From D towards DQG, one inequality at a time: triplet CN⁺, (8e, 8o)

The bond length is set to 1.23 Å. H is the Coulomb Hamiltonian of 8 electrons in the 8 natural orbitals of a ³B₁ CASSCF/cc-pVDZ solution, with 2 inner orbitals (2 a₁) kept full. This finite model is defined by its integrals in double precision, and its lower bounds say nothing about the continuum.

Orbitals (C2v labels; main atomic weights):
1 (a₁): σ; N 2s 57%, C 2s 18%
2 (a₁): σ; N 2p 51%, N 2s 24%
3 (b₂): π; N 2p 58%, C 2p 41%
4 (a₁): σ on C; C 2p 44%, C 2s 39%
5 (b₁): π; N 2p 57%, C 2p 42%
6 (b₂): π*; C 2p 57%, N 2p 41%
7 (b₁): π*; C 2p 55%, N 2p 43%
8 (a₁): σ*; C 2p 33%, N 2p 27%, C 2s 18%

The determinant Φ with occupations |22211000⟩ and unpaired spins up lies at −91.7330 hartree. E is H's lowest triplet eigenvalue, in millihartree (mEh) from there, and −E will be called the correlation energy. Starting from the D lower bound, how much does each short violated inequality of type Q or G buy?

Energy bounds are rounded outwards (lower ones down, upper ones up). The gaps and percentages that follow come from the printed numbers.

⟨H⟩ is linear in the one- and two-electron density matrices (the moments), so its minimum under conditions that every state obeys is a lower bound, here certified in interval arithmetic. The minimizing moments are called the optimum. With annihilators a, occupations n = a†a and their total N, ⟨B†B⟩ ≥ 0 for any linear combination B of monomials aa (D), a†a† (Q) or a†a (G). With S_z = S = 1, the sum rules are ⟨X(N↑ − 5)⟩ = ⟨X(N↓ − 3)⟩ = ⟨XS₊⟩ = 0 for X = 1 or a†a.

Full CI (592 ³B₁ functions) gives a state Ψ with the leading weights |22211000⟩ 0.896, |22011200⟩ 0.021, |22110110⟩ 0.014, |21121100⟩ 0.013, |21220010⟩ 0.013, |22111100⟩ 0.0059 and occupations 1.984, 1.938, 1.911, 1.020, 0.975, 0.095, 0.055, 0.021. Another triplet lies only about 2.5 mEh higher, so an optimum may resemble a mixture of states more than Ψ. Ψ proves E ≤ −146.1 and is numerically exact, so a lower bound's gap to that is its own slack. D gives E ≥ −4572.6, a gap of 3030% of the correlation energy, and DQG gives E ≥ −181.6 (24%, in 0.5 s). Each step below finds a few monomials that expose a violation in the last optimum, imposes the condition on all their combinations (a small block of its matrix), and minimizes again. Progress is given as a share of the way from D to DQG. Moments are uncertified, and those of the D optimum include the occupations 3.392, 3.672, 0.107, 0.232, 0.117, 0.089, 0.099, 0.292.

Step 1. The optimum violates G on orbitals 1, 2 [σ]. For B = a†₂↑a₁↑, B†B = n₁↑(1−n₂↑) = n₁↑ − n₁↑n₂↑ has the mean 0.015 in Ψ, but −6.293 in that optimum. Then E ≥ −4187.1, up by 385.5, and 8.8% of the way.

Step 2. The optimum violates G on orbitals 1 [σ] and 4 [σ on C]. For B = a†₁↑a₄↑, B†B = (1−n₁↑)n₄↑ = n₄↑ − n₁↑n₄↑ has the mean 0.006 in Ψ, but −4.331 in that optimum. Then E ≥ −4052.7, up by 134.4, and 12% of the way.

Step 3. The optimum violates G on orbitals 1 [σ] and 5 [π]. For B = a†₁↑a₅↑, B†B = (1−n₁↑)n₅↑ = n₅↑ − n₁↑n₅↑ has the mean 0.006 in Ψ, but −2.112 in that optimum. Then E ≥ −3991.0, up by 61.7, and 13% of the way.

Step 4. The optimum violates G on orbitals 1 [σ] and 3 [π]. For B = a†₁↑a₃↑, B†B = (1−n₁↑)n₃↑ = n₃↑ − n₁↑n₃↑ has the mean 0.006 in Ψ, but −3.749 in that optimum. Then E ≥ −3705.1, up by 285.9, and 20% of the way.

Step 5. The optimum violates G on orbitals 2 [σ] and 4 [σ on C]. For B = a†₄↑a₂↑, B†B = n₂↑(1−n₄↑) = n₂↑ − n₂↑n₄↑ has the mean 0.014 in Ψ, but −3.495 in that optimum. Then E ≥ −3628.7, up by 76.4, and 21% of the way.

Step 6. The optimum violates G on orbitals 1 [σ] and 4 [σ on C]. For B = a†₄↑a₁↓, B†B = n₁↓(1−n₄↑) = n₁↓ − n₁↓n₄↑ has the mean 0.014 in Ψ, but −1.623 in that optimum. Then E ≥ −3598.9, up by 29.8, and 22% of the way.

Step 7. The optimum violates G on orbitals 1, 2 [σ]. Take B₁ = a†₁↑a₂↑ and B₂ = a†₂↓a₁↓.
rounded mean of | Ψ | after step 6
B₁†B₁ = (1−n₁↑)n₂↑ = n₂↑ − n₁↑n₂↑ | 0.006 | 0.204
B₂†B₂ = n₁↓(1−n₂↓) = n₁↓ − n₁↓n₂↓ | 0.045 | −0.573
B₁†B₂ = a†₂↑a₁↑a†₂↓a₁↓ = a†₂↑a†₂↓a₁↓a₁↑ | 0.003 | −1.843
The last column's −0.573 for B₂ is already impossible, and the cross term makes it worse. For B = B₁ + B₂, ⟨B†B⟩ = 0.204 − 0.573 − 2×1.843 = −4.055, against 0.057 in Ψ. Then E ≥ −3470.4, up by 128.5, and 25% of the way.

Step 8. The optimum violates G on orbital 1 [σ]. For B = a†₁↓a₁↑, B†B = n₁↑(1−n₁↓) = n₁↑ − n₁↑n₁↓ has the mean 0.007 in Ψ, but −0.813 in that optimum. Then E ≥ −3445.4, up by 25.0, and 26% of the way.

Step 9. The optimum violates G on orbitals 1, 2 [σ]. For B = a†₁↓a₂↑, B†B = (1−n₁↓)n₂↑ = n₂↑ − n₁↓n₂↑ has the mean 0.006 in Ψ, but −0.995 in that optimum. Then E ≥ −3424.8, up by 20.6, and 26% of the way.

Step 10. The optimum violates G on orbitals 1, 2 [σ], 3 [π] and 6 [π*]. Take B₁ = a†₁↑a₃↑ and B₂ = a†₂↑a₆↑.
rounded mean of | Ψ | after step 9
B₁†B₁ = (1−n₁↑)n₃↑ = n₃↑ − n₁↑n₃↑ | 0.006 | 0.000
B₂†B₂ = (1−n₂↑)n₆↑ = n₆↑ − n₂↑n₆↑ | 0.006 | −0.149
B₁†B₂ = a†₃↑a₁↑a†₂↑a₆↑ = −a†₂↑a†₃↑a₆↑a₁↑ | 0.000 | −1.038
The last column's −0.149 for B₂ is already impossible, and the cross term makes it worse. For B = B₁ + B₂, ⟨B†B⟩ = 0.000 − 0.149 − 2×1.038 = −2.225, against 0.012 in Ψ. Then E ≥ −3416.0, up by 8.8, and 26% of the way.

Some later steps, taken in the same way:
step | type | the block's lowest eigenvalue | E ≥ | of the way | gap over −E
15 | G | −0.66 | −3361.3 | 28% | 2201%
20 | G | −0.65 | −3188.6 | 32% | 2082%
30 | G | −0.45 | −2975.4 | 36% | 1937%
40 | G | −0.52 | −2799.0 | 40% | 1816%

At step 10, withdrawing the block of step 1, 2, 3, 4, 5, 6, 7, 8, 9 or 10 would cost 30.0, 239.1, 296.2, under 0.1, 11.7, 94.6, 131.8, 31.9, 25.1 or 8.8 mEh. After step 40, the whole matrices still have an eigenvalue of −0.96 in Q and −3.2 in G.